Two qubits with ZZ coupling, and two modes with longitudinal and transverse coupling

With Pauli matrices X, Y, Z and untruncated oscillators a and b, in units of a's quantum,
H = 0.25(Z₁ + Z₂) + 0.5Z₁Z₂ + a†a + 1.5b†b + 0.5(Z₁ + Z₂)(a + a†) + 0.5X₁(b + b†).
Bound the ground energy E from below, by sums of squares and by constraints on the ground state's moments.

Bounds are rounded outwards (lower ones down, upper ones up). Gaps and percentages come from the printed numbers, unless stated otherwise.

H is real and commutes with Z₂ and Z₁(−1)^(b†b). A Ritz state with up to 12 quanta gives E ≤ −1.0953802, which is S ≈ 0.595 below the uncoupled level at −0.500. Dropping the squares A†A with A = 0.5(Z₁ + Z₂) + a and 1.5A†A with A = (1/3)X₁ + b leaves −2/3 + 0.25(Z₁ + Z₂), so E ≥ −1.1667, a gap of 0.12 S.

Any other squares A†A may be dropped too, if what remains acts on the qubits alone. Letting A combine a, a†, b, b† and qubit operators of the same symmetry gives −1.1311, closing 50% of that gap. Further terms in A, the best pair first, with the runners-up in brackets:
iY₁b and iY₁b†: −1.1011, 92% closed (in their place, the pair with iY₁Z₂b would reach about −1.1011 and that with iY₁a −1.1011).
X₁b and X₁b†: −1.0978, 97% closed (in their place, the pair with X₁Z₂b would reach about −1.0978 and that with Z₁a −1.0987).
Z₁a and Z₁a†: −1.09635, 99% closed (in their place, the pair with Z₁Z₂a would reach about −1.09635 and that with Z₁b −1.09774).

Pruned and rounded, such a certificate is H = R + Σ Qᵢⱼvᵢ†vⱼ, with Q positive semidefinite and given by its lower triangle:
v = (Z₁, Z₂, a, a†, iY₁b, iY₁b†),
Q = [0.449; 0.125, 0.366; 0.466, 0.502, 0.991; 0.034, −0.002, 0, 0.009; 0.403, 0.013, 0.001, 0.111, 1.47; 0.097, 0.013, 0.111, 0.001, 0, 0.03].
Expanding reproduces H's terms with oscillators, here up to adjoints:
Z₁a: 0.466 + 0.034 = 0.5
Z₂a: 0.502 − 0.002 = 0.5
X₁b: 0.403 + 0.097 = 0.5
a†a: 0.991 + 0.009 = 1
b†b: 1.47 + 0.03 = 1.5
iY₁Z₂b: 0.013 − 0.013 = 0
iY₁ab: −0.111 + 0.111 = 0
iY₁b†a: −0.001 + 0.001 = 0
What remains is R = −0.854 + 0.25(Z₁ + Z₂) + 0.25Z₁Z₂, whose lowest eigenvalue gives E ≥ −1.104. This short version closes 88% of the first gap.

Allowing every A that is linear in the oscillators is the same as minimizing ⟨H⟩ over moments of degree 2 with all ⟨A†A⟩ ≥ 0, and gives −1.09635. An eigenstate also has ⟨[H, O]⟩ = 0, which that optimum violates. Of the most violated cases, these four gain most, with shares from unrounded bounds:
[H, Z₁a] = −0.5 − 0.5Z₁Z₂ − Z₁a − i(Y₁ab + Y₁b†a) has the mean 0.0073. Imposed alone, it closes 3.8% of what is left.
[H, Z₁Z₂a] = −0.5(Z₁ + Z₂) − Z₁Z₂a − i(Y₁Z₂ab + Y₁Z₂b†a) has the mean −0.0073. Imposed alone, it closes 3.8% of what is left.
[H, X₁Z₂b] = −0.5Z₂ + iY₁b − 1.5X₁Z₂b + 0.5iY₁Z₂b + i(Y₁Z₂ab + Y₁Z₂a†b) has the mean −0.0020. Imposed alone, it closes under 1% of what is left.
[H, X₁b] = −0.5 − 1.5X₁b + 0.5iY₁b + iY₁Z₂b + i(Y₁ab + Y₁a†b) has the mean 0.0020. Imposed alone, it closes under 1% of what is left.
A ground state has ⟨O†[H, O]⟩ ≥ 0 as well, since O cannot lower its energy. The cases that limit the fourth moments are
O = a²: ⟨Z₁a†²a + Z₂a†²a + 2a†²a²⟩ ≤ 0.
O = ab: ⟨0.5(X₁a†b†a + Z₁a†b†b + Z₂a†b†b) + 2.5a†b†ab⟩ ≤ 0.
O = b²: ⟨X₁b†²b + 3b†²b²⟩ ≤ 0.

In the table O runs over the products whose commutator fits the degree, and ⟨Oᵢ†[H, Oⱼ]⟩ is a positive matrix.
constraints | moments | lower bound | gap/S | time
degree 2: squares | 35 | −1.09635 | 0.0016 | 20 ms
and [H, O] | 35 | −1.09619 | 0.0014 | 20 ms
and O†[H, O] | 35 | −1.09619 | 0.0014 | 50 ms
degree 4: squares alone | 151 | −1.09635 | 0.0016 | 0.1 s
and O†[H, O] for O = a², ab, b² | 151 | −1.095410 | 5.0e-5 | 0.1 s
and [H, O] | 151 | −1.095399 | 3.2e-5 | 0.1 s
and O†[H, O] | 151 | −1.0953889* | 1.5e-5 | 0.2 s
*Proved, but the solver was too inaccurate to tell whether these constraints give more.
Squares of degree 4 alone gain nothing, as their quartic terms cannot cancel. The solver's residuals are bounded with the ground state's ‖aᵏψ‖ ≤ 1 and ‖bᵏψ‖ ≤ (1/3)ᵏ, which follow from taking those powers for O. Maximizing ⟨H⟩ under the last row's constraints gives E ≤ −1.0953715 with no trial state.

With ⟨H⟩ held below the Ritz bound, the sixth row encloses these moments of the equal mixture of ground states:
moment | first row's optimum (uncertified) | proved
⟨Z₁⟩ | −0.919 | [−0.9229, −0.9227]
⟨Z₂⟩ | −1.000 | [−1.0000, −0.9999]
⟨Z₁Z₂⟩ | 0.919 | [0.9227, 0.9229]
⟨Z₁a⟩ | −0.909 | [−0.9091, −0.9090]
⟨Z₂a⟩ | −0.959 | [−0.9615, −0.9613]
⟨X₁b⟩ | −0.200 | [−0.1978, −0.1977]
⟨a²⟩ | 0.934 | [0.9351, 0.9353]
⟨a†a⟩ | 0.927 | [0.9277, 0.9279]
⟨b†b⟩ | 0.044 | [0.0428, 0.0430]